Enclosing the natural occupation numbers of NaBe

NaBe has a bond of 2.90 Å, with z pointing from Na to Be. Ĥ is the Coulomb Hamiltonian of 3 electrons in all 26 cc-pVDZ orbitals outside a frozen core of 12 electrons, where Hartree–Fock (ROHF) fills 5σ² 6σ¹. Its rounded integrals define a finite-basis problem, not the continuum one. Energies are in mEh, with totals counted from E(ROHF) = −176.419 Eh. The lowest spin-averaged Fock levels are 5σ −321 (80% on Be), 6σ −69 (74% on Na), 2π 24 (78% on Na), 7σ 41, 8σ 65 and 3π 76. Percentages are uncertified weights of orbitals on atoms and, below, of vectors in excitations i → a of the ROHF determinant (only the largest are listed).

ψ is the lowest of 1628 ²A₁ states (in C₂v), and n₁ ≥ … ≥ n₂₆ are the eigenvalues of its spin-summed one-electron density matrix. Given sharp floors L under its energy and β under the next level, bound them from the energies E and occupations of trial states φ: Ritz vectors in the Hartree–Fock determinant's Krylov spaces. Bounds are rounded outwards. Widths are taken from the printed bounds; other table entries, intermediate steps and diagnostics use unrounded values.

As an exception, sums of occupations come from their rounded bounds. The margin (±) from Weyl's inequality is rounded up.

The second ²A₁ level (70% 6σ → 7σ), rounded down, is β = −2. A verified Cholesky factorization of Ĥ − β plus a rank-one term proves that only ψ lies below it (this step needs the whole matrix, and is not timed below). A converged Temple bound gives L ≈ −53.124. By Eckart, the angle between φ and ψ has sin²θ ≤ (E − L)/(β − L). Half of any orbital's occupation is a probability, sin²α, and no measurement separates two states by more than their angle, so α moves by at most θ. By min–max this holds for each n_k.

Krylov 6 lies 0.67343 above L, so θ ≤ arcsin √(0.67343/51.124) ≈ 0.1151. Its n₃ = 0.0587 has α = 0.1722, so ψ's lies between 2 sin²(0.1722 − θ) and 2 sin²(0.1722 + θ), in [0.006, 0.161]. Its n₁ = 1.8182 has α = 1.2646, so ψ's lies between 2 sin²(1.2646 − θ) and 2 sin²(1.2646 + θ), in [1.665, 1.928]. Weyl's inequality with the trace distance gives only n₃ = 0.0587 ± 0.230, which does not even prove it positive. The last column divides by the uncertified true n₃ = 0.0558.
φ | dimension | ms to find φ | E − L | θ ≤ | true θ (uncertified) | n₁ of φ | of ψ | n₃ of φ | of ψ | width/n₃
ROHF | 1 | <0.1 | 53.1 | no bound | – | – | – | – | – | –
Krylov 2 | 2 | 7 | 17.3 | 0.621 | 0.24 | 1.9330 | [0.961, 2] | 0.0150 | [0, 0.845] | 15
Krylov 4 | 4 | 15 | 1.57 | 0.177 | 0.13 | 1.8288 | [1.584, 1.972] | 0.0544 | [0, 0.226] | 4.1
Krylov 6 | 6 | 23 | 0.673 | 0.116 | 0.10 | 1.8182 | [1.665, 1.928] | 0.0587 | [0.006, 0.161] | 2.8
Krylov 8 | 8 | 31 | 0.330 | 0.0805 | 0.070 | 1.8184 | [1.715, 1.900] | 0.0578 | [0.016, 0.124] | 1.9
Krylov 12 | 12 | 47 | 0.0262 | 0.0227 | 0.015 | 1.8239 | [1.797, 1.849] | 0.0557 | [0.041, 0.072] | 0.56
Krylov 16 | 16 | 61 | 0.00172 | 0.00580 | 0.0031 | 1.8241 | [1.817, 1.831] | 0.0558 | [0.0519, 0.0597] | 0.14

With Krylov 16's θ ≤ 0.00580, the largest occupations are:
occupation | φ's natural orbital | in φ | α | in ψ
n₁ | 99% 5σ | 1.8241 | 1.2697 | [1.817, 1.831]
n₂ | 97% 6σ | 0.9811 | 0.7760 | [0.969, 0.993]
n₃, n₄ | 55% 3π | 0.0558 | 0.1677 | [0.0519, 0.0597]
n₅ | 53% 7σ | 0.0540 | 0.1651 | [0.0503, 0.0579]
n₆ | 40% 12σ | 0.0078 | 0.0626 | [0.0064, 0.0094]
n₇, n₈ | 37% 4π | 0.0066 | 0.0574 | [0.0053, 0.0080]
n₉ | 30% 10σ | 0.0051 | 0.0504 | [0.0039, 0.0064]
n₁₀ | 32% 11σ | 0.0006 | 0.0172 | [0.00026, 0.00106]
n₁₁, n₁₂ | 50% 7π | 0.0005 | 0.0153 | [0.00018, 0.00090]
n₁₃, n₁₄ | 92% 2δ | 0.0003 | 0.0114 | [0.00006, 0.00059]
n₁₅, n₁₆ | 51% 6π | 0.0002 | 0.0111 | [0.00005, 0.00058]

The weak occupations, from n₃ on and including those not shown, add up to [0.175, 0.217], while 3 less the others gives [0.176, 0.214]. Between 0.02 and 1.98, a common rule for choosing active orbitals, lie n₁ to n₅, and provably no others. Lowering L by 0.1 would widen n₃ to [0.030, 0.089], by 1 to [0.001, 0.183] and by 10 to [0, 0.609].

Varying Na–Be, with new orbitals, Krylov 16 gives:
Na–Be | E − L | β − L | θ ≤ | n₁ of φ | of ψ | n₃ of φ | of ψ
2.50 Å | 0.00139 | 51 | 0.00522 | 1.8297 (5σ) | [1.823, 1.836] | 0.0564 (3π) | [0.0530, 0.0600]
2.90 Å | 0.00172 | 51 | 0.00580 | 1.8241 (5σ) | [1.817, 1.831] | 0.0558 (3π) | [0.0519, 0.0597]
3.40 Å | 0.000661 | 55 | 0.00348 | 1.8183 (5σ) | [1.8142, 1.8223] | 0.0578 (3π) | [0.0554, 0.0602]
3.90 Å | 0.000173 | 61 | 0.00168 | 1.8164 (5σ) | [1.8144, 1.8184] | 0.0595 (3π) | [0.0583, 0.0607]